Temple and Schur bounds for Mn₂Cu₂ as a square with coupled diagonals

Sites 1, 4 are Mn²⁺ (s = 5/2); sites 2, 3 are Cu²⁺ (s = 1/2). H = Σ J Sᵢ·Sⱼ over 6 bonds (model values, cm⁻¹):
J = 40 on 3–4
J = 30 on 1–2
J = 20 on 1–3, 2–3, 2–4
J = 2 on 1–4
Bound E(S), the lowest energy of total spin S, and find the ground state's spin.

Bounds are rounded outwards (lower ones down, upper ones up), and the squared elements w and the terms of Schur's sum are rounded up. Errors and differences come from the printed numbers.

With S(…) summing spins, H is H₀ = 40 S₃·S₄ + 2 S₁·S(3,4) + 20 S(1,3,4)·S₂ plus V = 10 S₁·S₂ + 18 S₁·S₃. If S(3,4) and S(1,3,4) have spins a and b, H₀ has Kambe's levels ε = 19 a(a+1) − 9 b(b+1) + 10 S(S+1) − 206.25. Piece by piece,
  10 S₁·S(2,3) ≥ −10×1×(5/2 + 1) = −35
  8 S₁·S₃ ≥ −8×(1/2)×(5/2 + 1) = −14
Pairs in several pieces get their full J: 10 + 8 = 18 on 1–3. So V ≥ −35 − 14 = −49.

By Weyl, a sector's nth level is at least its nth ε − 49; ρ is this bound for n = 2. Its first Kambe state has ⟨H⟩ = η ≥ E, where each bond of V adds J × projection factors × the dot product of the groups it joins. V's squared elements w to other states follow from 6j symbols, and only nonzero ones are listed. Temple gives E ≥ η − Σw/(ρ − η) if η < ρ. The Schur complement gives E ≥ L if L < ρ and Σ w/(ε − 49 − L) ≤ η − L.

S = 4, 4 multiplets: (a, b) = (2, 9/2) at ε = −115, (2, 7/2) at −34, (3, 9/2) at −1, (3, 7/2) at 80.
  η = −115 + 10×(5/9)×(−11/4) + 18×(−1/6)×5 = −2615/18, between −145.278 and −145.277, and ρ = −83.
  To (2, 7/2) at −34: w = 10²×50/81 < 61.73
  To (3, 9/2) at −1: w = 18²×275/144 = 618.75
  Temple: E ≥ −145.278 − 680.48/62.277 ≥ −156.21.
  Schur: L = −152.23 works, as 61.73/69.23 + 618.75/102.23 ≤ 0.892 + 6.053 = 6.945 ≤ 6.952.

S = 3, 4 multiplets: (a, b) = (2, 7/2) at ε = −114, (2, 5/2) at −51, (3, 7/2) at 0, (3, 5/2) at 63.
  η = −114 + 10×(37/63)×(−9/4) + 18×(−1/6)×(1/2) = −901/7, between −128.715 and −128.714, and ρ = −100.
  To (2, 5/2) at −51: w = 10²×54/49 < 110.3
  To (3, 7/2) at 0: w = 18²×20/9 = 720
  Temple: E ≥ −128.715 − 830.3/28.714 ≥ −157.64.
  Schur: L = −139.47 works, as 110.3/39.47 + 720/90.47 ≤ 2.795 + 7.959 = 10.754 ≤ 10.755.

S = 2, 4 multiplets: (a, b) = (2, 5/2) at ε = −111, (2, 3/2) at −66, (3, 5/2) at 3, (3, 3/2) at 48.
  η = −111 + 10×(23/35)×(−7/4) + 18×(−1/6)×(−3) = −113.5, and ρ = −115.
  To (2, 3/2) at −66: w = 10²×36/25 = 144
  To (3, 5/2) at 3: w = 18²×27/16 = 546.75
  Temple fails, as η ≥ ρ.
  Schur: L = −129.78 works, as 144/14.78 + 546.75/83.78 ≤ 9.743 + 6.527 = 16.27 ≤ 16.28.

S = 1, 4 multiplets: (a, b) = (2, 3/2) at ε = −106, (2, 1/2) at −79, (3, 3/2) at 8, (3, 1/2) at 35.
  η = −106 + 10×(13/15)×(−5/4) + 18×(−1/6)×(−11/2) = −301/3, between −100.334 and −100.333, and ρ = −128.
  To (2, 1/2) at −79: w = 10²×14/9 < 155.6
  To (3, 3/2) at 8: w = 18²×8/9 = 288
  Temple fails, as η ≥ ρ.
  Schur: L = −133.23 works, as 155.6/5.23 + 288/92.23 ≤ 29.752 + 3.123 = 32.875 ≤ 32.896.

Diagonalization certifies −150.155 ≤ E(4) ≤ −150.154. Errors from that upper end, relative to η − E ≈ −145.277 + 150.154 = 4.877, with Schur and Ritz keeping the lowest Kambe states exactly:
  Weyl: ≥ −164 (284%)
  Temple: ≥ −156.21 (124%)
  1 state: ≥ −152.23 (43%), ≤ −145.277 (100%)
  2 states: ≥ −151.86 (35%), ≤ −145.78 (90%)
  3 states: ≥ −150.171 (0.35%), ≤ −150.094 (1.2%)
Second-order perturbation theory, −145.277 − 61.73/81 − 618.75/114 ≈ −151.47, is too low by 27% of η − E.

For other spins Weyl gives E(0) ≥ −148 from (2, 1/2), E(5) ≥ −64 from (2, 9/2), E(6) ≥ 71 from (3, 11/2). So S = 4 is lowest, by between −148 + 150.154 = 2.154 and −128.714 + 150.155 = 21.441 cm⁻¹.